Charge transfer with three strictly correlated electrons on 5 sites of a triangular lattice

A finite lattice model has three electrons, at most one per site. Along two unit vectors at 60°, the sites are A (1,0), B (0,1), C (3,0), D (3,1), E (3,2):

   A   C
  B     D
         E

The Coulomb pair energy 100/r is rounded to w = 100, 50, 38, 33, 29, 28 at squared distances r² = 1, 4, 7, 9, 12, 13. For 0 ≤ x ≤ 0.6 the mean occupations are ρ = A 1 − x, B 1 − x, C 0.4 + x, D 0.4, E 0.2 + x. A plan is a mixture of configurations (lists of occupied sites) with these means, and V(x) is the least mean repulsion of any plan.

The pair energies are
    B  C   D   E
A 100 50  38  29
B     38  33  28
C        100  50
D            100

Lower bounds. For a potential u on the sites, let c be the least of repulsion minus summed u over the 10 configurations. Averaging over a plan gives V(x) ≥ c + Σ u_i ρ_i(x), a line of slope u_C + u_E − u_A − u_B. Each u below is optimal at the stated x, and a configuration that attains c is in brackets.
1. At x = 0, u = (72, 59, 31, 14, 0) has c = 188 − 162 = 26 (ABC) and Σuρ = 149 − 100x, so V ≥ 175 − 100x.
2. At x = 0.6, u = (13, 0, 96, 134, 79) has c = 129 − 188 = −59 (ACE) and Σuρ = 120.8 + 162x, so V ≥ 61.8 + 162x.
3. Lines 1 and 2 cross at x ≈ 0.43, where u = (17, 4, 17, 55, 0) has c = 171 − 76 = 95 (ABD) and Σuρ = 49.8 − 4x, so V ≥ 144.8 − 4x.
4. Lines 1 and 3 cross at x ≈ 0.31, where u = (72, 59, 72, 55, 0) has c = 188 − 203 = −15 (ABC) and Σuρ = 181.8 − 59x, so V ≥ 166.8 − 59x.

Upper bounds. At both ends, and wherever the highest line changes, a plan attains it:
x = 0: 0.4 ABC + 0.4 ABD + 0.2 ABE costs 0.4·188 + 0.4·171 + 0.2·157 = 175.
Lines 1 and 4, x = 8.2/41 = 0.2: 0.4 ABD + 0.2 ABC + 0.2 ACE + 0.2 BCE costs 0.4·171 + 0.2·188 + 0.2·129 + 0.2·116 = 155.
Lines 4 and 3, x = 22/55 = 0.4: 0.4 ACE + 0.2 ABD + 0.2 BCD + 0.2 BCE costs 0.4·129 + 0.2·171 + 0.2·171 + 0.2·116 = 143.2.
Lines 3 and 2, x = 83/166 = 0.5: 0.4 ACE + 0.3 BCD + 0.2 BCE + 0.1 ADE costs 0.4·129 + 0.3·171 + 0.2·116 + 0.1·167 = 142.8.
x = 0.6: 0.4 ACE + 0.2 BCD + 0.2 BCE + 0.2 CDE costs 0.4·129 + 0.2·171 + 0.2·116 + 0.2·250 = 159.
Mixing neighbouring plans attains it in between, so V is exact throughout. Its greatest sag below its end-to-end chord is 21.13, and relative to that the largest gap was 53% with 2 lines and 22% with 3.

At a kink two potentials are optimal, so their difference stops a combination of counts n from fluctuating:
x | slope | in every optimal plan
0.2 | −100 → −59 | n(CD) = 1
0.4 | −59 → −4 | n(DE) = 1
0.5 | −4 → 162 | n(AB) = 1
For any bias b between −4 and 162, V(x) − bx is least at x = 0.5.